Bound states of a network with ten attractive vertices and one lead

The wires are BD, DE, EG, EH, FI, IJ, KL, KM, LM of length 1; AB, AD, BC, EF, HK of length 2. A half-infinite lead starts at B. A continuous ψ has the energy ∫ψ′² + Σαψ(vertex)², with α = −2 at A, B, D, E, F, H, I, K, L and M; α = 0 at C, G and J. Count the levels λ = −κ² below the continuum, and bound them.

Bounds on λ and κ are rounded outwards (lower ones down, upper ones up), and for the supersolution κ coth κℓ is rounded down and κ/sinh κℓ up. Percentages and factors come from the printed bounds, and are rounded up.

For given vertex values, named after the vertices, the least energy is approached with ψ linear on the wires and nearly constant on the leads:

−A² + C²/2 + D²/2 + 3E²/2 − F²/2 + G² − H²/2 + J² + K²/2 − AB − AD − BC − 2BD − 2DE − EF − 2EG − 2EH − 2FI − HK − 2IJ − 2KL − 2KM − 2LM
= (1/2)(C − B)² + (G − E)² + (J − I)² − (I + F)² + (1/2)(F − E)² − (A + B/2 + D/2)² − (1/4)(B + 3D)² + 3(D − E/3)² − (1/3)(E + 3H)² + (5/2)(H − K/5)² + (2/5)(K − 5L/2 − 5M/2)² − (5/2)(L + 7M/5)² + (12/5)M².

With five negative squares, there are exactly five negative levels.

Cutting every wire at its midpoint lowers all levels, and forcing ψ = 0 at a vertex's neighbours raises the lowest. Either way, each attractive vertex is left at the centre of a star, whose κ solves one equation.

vertex | cut star | pinned star
A | κ[2 tanh(κ)] = 2, κ ≤ 1.2 | κ[2 coth(2κ)] = 2, κ ≥ 0.957
B | κ[1 + tanh(κ/2) + 2 tanh(κ)] = 2, κ ≤ 0.758 | unbound: Σ1/ℓ = 2 ≥ 2
D, K | κ[2 tanh(κ/2) + tanh(κ)] = 2, κ ≤ 1.107 | unbound: Σ1/ℓ = 5/2 ≥ 2
E | κ[3 tanh(κ/2) + tanh(κ)] = 2, κ ≤ 0.961 | unbound: Σ1/ℓ = 7/2 ≥ 2
F, H | κ[tanh(κ/2) + tanh(κ)] = 2, κ ≤ 1.362 | κ[coth(κ) + coth(2κ)] = 2, κ ≥ 0.742
I, L, M | κ[2 tanh(κ/2)] = 2, κ ≤ 1.544 | unbound: Σ1/ℓ = 2 ≥ 2

So −2.39 ≤ λ₁ ≤ −0.915.

For given vertex values, the least energy plus κ²∫ψ² is a quadratic form. Its matrix Q has the diagonal α + κ×(leads) + Σκ coth κℓ and the off-diagonals −κ/sinh κℓ. At κ = 1.41, (κ coth κℓ, κ/sinh κℓ) is (1.588, 0.733) for ℓ = 1; (1.420, 0.169) for ℓ = 2. Rounded down and applied to (1, 1, 1, 1, 1, 2, 1, 3, 2, 1, 12, 20, 20), Q gives

A: 0.840×1 − 0.169×(1 + 1) = 0.502
B: 3.838×1 − 0.169×(1 + 1) − 0.733×1 = 2.767
C: 1.420×1 − 0.169×1 = 1.251
D: 2.596×1 − 0.169×1 − 0.733×(1 + 1) = 0.961
E: 4.184×1 − 0.733×(1 + 1 + 3) − 0.169×2 = 0.181
F: 1.008×2 − 0.169×1 − 0.733×2 = 0.381
G: 1.588×1 − 0.733×1 = 0.855
H: 1.008×3 − 0.733×1 − 0.169×12 = 0.263
I: 1.176×2 − 0.733×(2 + 1) = 0.153
J: 1.588×1 − 0.733×2 = 0.122
K: 2.596×12 − 0.169×3 − 0.733×(20 + 20) = 1.325
L: 1.176×20 − 0.733×(12 + 20) = 0.064
M: 1.176×20 − 0.733×(12 + 20) = 0.064

Such a positive vector with no negative row (a supersolution) makes Q positive semidefinite, so λ₁ ≥ −1.9881. In general Q has one negative pivot for each level below −κ². Take the pivots from A to M.

At κ = 1.4 they are 0.821, 3.77, 1.40, 2.38, 3.93, 0.984, 1.44, 0.840, 0.612, 0.698, 2.54, 0.950, 0.0030, and at 1.399 the negative one is M's −0.0022, so −1.9600 ≤ λ₁ ≤ −1.9572.
At κ = 1.325 they are 0.677, 3.48, 1.33, 2.15, 3.65, 0.855, 1.37, 0.687, 0.378, 0.0069, 2.27, 0.800, −0.476, and at 1.324 the negative ones are J's −0.0087 and M's −0.42, so −1.7557 ≤ λ₂ ≤ −1.7529.
At κ = 1.057 they are 0.177, 2.20, 1.06, 0.712, 2.15, 0.404, 0.998, −0.037, 1.07, 0.697, −3.46, 0.897, 0.449, and at 1.056 the negative ones are H's −0.047, K's −14 and M's −0.087, so −1.1173 ≤ λ₃ ≤ −1.1151.
At κ = 0.98 they are 0.039, 0.305, 0.759, −36.8, 2.94, 0.294, 1.03, −0.023, 2.07, 0.947, −4.21, 0.777, 0.177, and at 0.979 the negative ones are D's −71, H's −0.027, K's −6.1 and M's −0.032, so −0.9604 ≤ λ₄ ≤ −0.9584.
At κ = 0.443 they are −0.751, 1.01, 0.434, 0.295, −1.35, −0.168, 2.35, 0.271, 1.80, 0.545, −1.90, 0.622, 0.258, and at 0.442 the negative ones are A's −0.75, E's −1.4, F's −0.17, K's −2.3 and M's −0.044, so −0.19625 ≤ λ₅ ≤ −0.19536.

Against those upper bounds, κ² of the deepest cut stars overstates the binding energies by at most 22%, 36%, a factor of 2.2, 94% and a factor of 9.5, and the supersolution, with κ set just above the numerical ground state's, overstates the first by at most 1.6%.

With R the inverse of the zero-energy form's matrix, changing one α by −1/Rᵥᵥ makes that form singular, and a level passes through zero.

vertex | α | Rᵥᵥ | the count becomes
A | −2 | −19/12 | 4 for α ≥ −26/19 ≈ −1.37
B | −2 | −1/4 | 4 for α ≥ 2
C | 0 | 7/4 | 6 for α < −4/7 ≈ −0.571
D | −2 | 5/12 | 6 for α < −22/5
E | −2 | 3/4 | 6 for α < −10/3
F | −2 | 11/4 | 6 for α < −26/11 ≈ −2.36
G | 0 | 7/4 | 6 for α < −4/7 ≈ −0.571
H | −2 | 5/12 | 6 for α < −22/5
I | −2 | 7/4 | 6 for α < −18/7 ≈ −2.57
J | 0 | 11/4 | 6 for α < −4/11 ≈ −0.364
K | −2 | 5/12 | 6 for α < −22/5
L | −2 | 5/12 | 6 for α < −22/5
M | −2 | 5/12 | 6 for α < −22/5